Temple and Schur bounds for Ni₅ as a 5-site fragment of the face-centred cubic lattice

All 5 sites are Ni²⁺ (s = 1). H = Σ J Sᵢ·Sⱼ over 5 bonds (model values, cm⁻¹):
J = 10 on 1–3, 1–4, 4–5
J = 9 on 2–4
J = 8 on 3–4
Bound E(S), the lowest energy of total spin S, and find the ground state's spin.

Bounds are rounded outwards (lower ones down, upper ones up), and the squared elements w and the terms of Schur's sum are rounded up. Errors and differences come from the printed numbers.

With S(…) summing spins, H is H₀ = 10 S₁·S₃ + 9 S(1,2,3,5)·S₄ plus V = S₁·S₄ − S₃·S₄ + S₄·S₅. If S(1,3), S(1,3,5) and S(1,2,3,5) have spins a, b and c, H₀ has Kambe's levels ε = 5 a(a+1) − 4.5 c(c+1) + 4.5 S(S+1) − 29. Piece by piece,
  S₄·S(1,5) ≥ −1×(2 + 1) = −3
  −S₃·S₄ ≥ −1×1 = −1
So V ≥ −3 − 1 = −4.

By Weyl, a sector's nth level is at least its nth ε − 4; ρ is this bound for n = 2. Its first Kambe state has ⟨H⟩ = η ≥ E, where each bond of V adds J × projection factors × the dot product of the groups it joins. V's squared elements w to other states follow from 6j symbols, and only nonzero ones are listed. Temple gives E ≥ η − Σw/(ρ − η) if η < ρ. The Schur complement gives E ≥ L if L < ρ and Σ w/(ε − 4 − L) ≤ η − L.

S = 1, 15 multiplets: (a, b, c) = (0, 1, 2) at ε = −47, (1, 1, 2) at −37, (1, 2, 2) at −37, (0, 1, 1) at −29, …
  η = −47 + 0 + 0 + 1×(1/2)×(−3) = −48.5, and ρ = −41.
  To (1, 1, 2) at −37: w = (1 + 1)²×3/4 = 3
  To (1, 2, 2) at −37: w = (1 + 1)²×1/4 = 1
  To (0, 1, 1) at −29: w < 0.4167
  To (1, 0, 1) at −19: w = (1 + 1)²×5/27 < 0.7408
  To (1, 1, 1) at −19: w = (1 + 1)²×5/36 < 0.5556
  To (1, 2, 1) at −19: w = (1 + 1)²×1/108 < 0.03704
  Temple: E ≥ −48.5 − 5.75014/7.5 ≥ −49.267.
  Schur: L = −49.073 works, as 3/8.073 + 1/8.073 + 0.4167/16.073 + 0.7408/26.073 + 0.5556/26.073 + 0.03704/26.073 ≤ 0.3717 + 0.1239 + 0.026 + 0.0285 + 0.0214 + 0.0015 = 0.573 ≤ 0.573.

S = 2, 15 multiplets: (a, b, c) = (1, 2, 3) at ε = −46, (0, 1, 2) at −29, (2, 2, 3) at −26, (2, 3, 3) at −26, …
  η = −46 + 1×(1/6)×(−4) − 1×(1/6)×(−4) + 1×(1/3)×(−4) = −142/3, between −47.33334 and −47.33333, and ρ = −33.
  To (0, 1, 2) at −29: w = (1 + 1)²×28/45 < 2.4889
  To (2, 2, 3) at −26: w = (1 + 1)²×4/27 < 0.5926
  To (2, 3, 3) at −26: w = (1 + 1)²×2/27 < 0.2963
  To (1, 1, 2) at −19: w = (1 − 1 − 2×1)²×7/60 < 0.46667
  To (1, 2, 2) at −19: w = (1 − 1 + 2×1)²×7/180 < 0.15556
  To (2, 1, 2) at 1: w = (1 + 1)²×7/900 < 0.031112
  To (2, 2, 2) at 1: w = (1 + 1)²×7/540 < 0.051852
  To (2, 3, 2) at 1: w = (1 + 1)²×1/675 < 0.005926
  Temple: E ≥ −47.33334 − 4.08892/14.33333 ≥ −47.619.
  Schur: L = −47.582 works, as 2.4889/14.582 + 0.5926/17.582 + 0.2963/17.582 + 0.46667/24.582 + 0.15556/24.582 + 0.031112/44.582 + 0.051852/44.582 + 0.005926/44.582 ≤ 0.17069 + 0.03371 + 0.01686 + 0.01899 + 0.00633 + 0.0007 + 0.00117 + 0.00014 = 0.24859 ≤ 0.24866.

Diagonalization certifies −48.93809 ≤ E(1) ≤ −48.93808. Errors from that upper end, relative to η − E ≈ −48.5 + 48.93808 = 0.43808, with Schur and Ritz keeping the lowest Kambe states exactly:
  Weyl: ≥ −51 (471%)
  Temple: ≥ −49.267 (75%)
  1 state: ≥ −49.073 (31%), ≤ −48.5 (100%)
  3 states: ≥ −48.9474 (2.1%), ≤ −48.876 (14%)
  5 states: ≥ −48.9433 (1.2%), ≤ −48.897 (9.4%)
  11 states: ≥ −48.93814 (0.014%), ≤ −48.93766 (0.096%)
Second-order perturbation theory, −48.5 − 3/10 − 1/10 − 0.4167/18 − 0.7408/28 − 0.5556/28 − 0.03704/28 ≈ −48.971, is too low by 7.5% of η − E.

For other spins Weyl gives E(0) ≥ −42 from (0, 1, 1), E(3) ≥ −39 from (2, 3, 4), E(4) ≥ −3 from (2, 3, 4), and no less for the rest. So S = 1 is lowest, by between −47.582 + 48.93808 = 1.35608 and −47.33333 + 48.93809 = 1.60476 cm⁻¹.